Bounds on BH₃⁶⁺ (75° rhombus, R = 1.25 bohr) carried over from other molecules

Two electrons move in the continuum around fixed nuclei: H(1), B, H(2) and H(3) go round a rhombus of side R, whose angle at H(1) is 75°, where R = 1.25. In atomic units Ĥ = h₁ + h₂ + 1/r₁₂, with h = −∇²/2 − 1/r_H(1) − 5/r_B − 1/r_H(2) − 1/r_H(3). Energies omit the nuclear repulsion, 2·1/1.25 + 2·5/1.25 + 5/1.5219 + 1/1.9834 ≈ 13.390. The point group is C2v, with H(1) at (0, 0.99, −0.38), B at (0, 0, 0.38), H(2) at (0, −0.99, −0.38) and H(3) at (0, 0, −1.14). How well do certified results for other charges and sizes bound the energy E of its lowest singlet and triplet, with no new integral?

Bounds are rounded outwards (lower ones down, upper ones up), with L/κ and its weighted sum rounded down and the cost of missing charge up. Percentages come from the printed numbers.

Let another molecule have the certified lower bound L, and fit on some of these centres when enlarged κ times. Scaling gives κT − ΣZ/r + 1/r₁₂ ≥ L/κ with its charges Z, where T is the kinetic energy. Averaging over equivalent placings shares those charges out. From a library of solved molecules of comparable charge and size, a linear program picks some, with weights w that use no more repulsion than Ĥ has (Σw ≤ 1), and leave a share t = 1 − Σwκ ≥ 0 of T. If charges totalling z are missing once w is rounded down, they and tT are bounded like a hydrogenic atom, which costs z²/t for singlets and 5z²/(8t) for triplets. Then E is at least Σ wL/κ less that cost. Each row names a molecule, its charges and the centres that it is put on, and κ is the first two centres' distance here over that in the molecule (rounded up if irrational). The linear program is run with molecules of up to two, three and then four centres, and a run is left out if it closes under a tenth of the remaining gap to the direct upper bound below.

singlets of diatomics | L | κ | Z at H(1) | Z at B | Z at H(3) | L/κ | w
LiHe³⁺ (3, 2) on B, H(3) | −8.896 | 1.521904/2.5 ≈ 0.60877 | 0 | 3 | 2 | −14.614 | 0.089
BeLi⁵⁺ (4, 3) on B, H(1) | −18.705 | 1.25/1.25 = 1 | 1.5 | 4 | 0 | −18.705 | 0.077
BHe⁵⁺ (5, 2) on B, H(1) | −25.252 | 1.25/1.25 = 1 | 1 | 5 | 0 | −25.252 | 0.5
BBe⁷⁺ (5, 4) on B, H(3) | −27.413 | 1.521904/1.5 ≈ 1.01461 | 0 | 5 | 4 | −27.019 | 0.205
NC¹¹⁺ (7, 6) on B, H(1) | −56.939 | 1.25/1 = 1.25 | 3 | 7 | 0 | −45.552 | 0.128
weighted sum |  | 0.99917558 | 0.9995 | 4.996 | 0.998 | −26.7365 | 0.999

With z = 2·0.0005 + 0.004 + 0.002 and t = 0.00082442, E ≥ −26.7365 − 0.0595 = −26.7960. From above, the library's best singlet trial function for this shape, that of BeH₃⁵⁺ (1, 4, 1, 1) on H(1), B, H(2), H(3), with κ = 1, has T ≤ 13.549, 1/r₁₂ ≤ 2.175 and Σ1/r ≥ 1.628 at H(1)/H(2), 7.332 at B and 1.345 at H(3), so E ≤ 13.549 + (2.175 − 2·1.628 − 5·7.332 − 1.345) ≤ −25.537.

triplets of diatomics | L | κ | Z at H(1) | Z at B | Z at H(3) | L/κ | w
BeLi⁵⁺ (4, 3) on B, H(1) | −17.246 | 1.25/1.25 = 1 | 1.5 | 4 | 0 | −17.246 | 0.261
BHe⁵⁺ (5, 2) on B, H(1) | −19.284 | 1.25/1.25 = 1 | 1 | 5 | 0 | −19.284 | 0.174
BLi⁶⁺ (5, 3) on B, H(1) | −21.731 | 1.25/1.5 = 5/6 | 1.5 | 5 | 0 | −26.078 | 0.289
BLi⁶⁺ (5, 3) on B, H(3) | −21.731 | 1.521904/1.5 ≈ 1.01461 | 0 | 5 | 3 | −21.419 | 0.188
OB¹¹⁺ (8, 5) on B, H(3) | −56.676 | 1.521904/1 ≈ 1.52191 | 0 | 8 | 5 | −37.241 | 0.087
weighted sum |  | 59939171/60000000 | 0.999 | 4.995 | 0.999 | −22.6600 | 0.999

With z = 2·0.001 + 0.005 + 0.001 and t = 60829/60000000, E ≥ −22.6600 − 0.0395 = −22.6995.

triplets of up to four centres | L | κ | Z at H(1) | Z at B | Z at H(3) | L/κ | w
BeHe⁴⁺ (4, 2) on B, H(1) | −12.552 | 1.25/2 = 0.625 | 1 | 4 | 0 | −20.084 | 0.144
NLi⁸⁺ (7, 3) on B, H(1) | −36.547 | 1.25/1.25 = 1 | 1.5 | 7 | 0 | −36.547 | 0.167
FBe¹¹⁺ (9, 4) on B, H(3) | −61.077 | 1.521904/1 ≈ 1.52191 | 0 | 9 | 4 | −40.132 | 0.103
BeH₃⁵⁺ (1, 4, 1, 1) on H(1), B, H(2), H(3) | −14.388 | 1.25/1.25 = 1 | 1 | 4 | 1 | −14.388 | 0.564
LiHe₂H⁶⁺ (2, 3, 2, 1) on H(1), B, H(2), H(3) | −13.715 | 1.25/1.25 = 1 | 2 | 3 | 1 | −13.715 | 0.02
weighted sum |  | 0.99775673 | 0.9985 | 4.988 | 0.996 | −21.5182 | 0.998

With z = 2·0.0015 + 0.012 + 0.004 and t = 0.00224327, E ≥ −21.5182 − 0.1006 = −21.6188. From above, the library's best triplet trial function for this shape, that of BeH₃⁵⁺ (1, 4, 1, 1) on H(1), B, H(2), H(3), with κ = 1, has T ≤ 10.143, 1/r₁₂ ≤ 0.818 and Σ1/r ≥ 1.796 at H(1)/H(2), 4.954 at B and 1.935 at H(3), so E ≤ 10.143 + (0.818 − 2·1.796 − 5·4.954 − 1.935) ≤ −19.336.

Solving this system directly shows the losses. In brackets is each bound's distance from the direct upper bound, relative to the ionization energy (the ion's ground energy, from a separate trial function, less this level's upper bound: −14.763 + 26.560 = 11.797 for ¹A₁, −14.763 + 19.900 = 5.137 for ³A₁):

spin | direct enclosure | direct, without electron repulsion | carried lower bounds | carried upper bound
singlet | [−26.5606705, −26.5606474] | −29.538 (25%) | −26.7960 (2.0%) | −25.537 (8.7%)
triplet | [−19.900974, −19.900650] | −20.890 (19%) | −22.6995 (54%), −21.6188 (33%) | −19.336 (11%)

The carried bounds alone put the triplet at least 3.9182 above the singlet.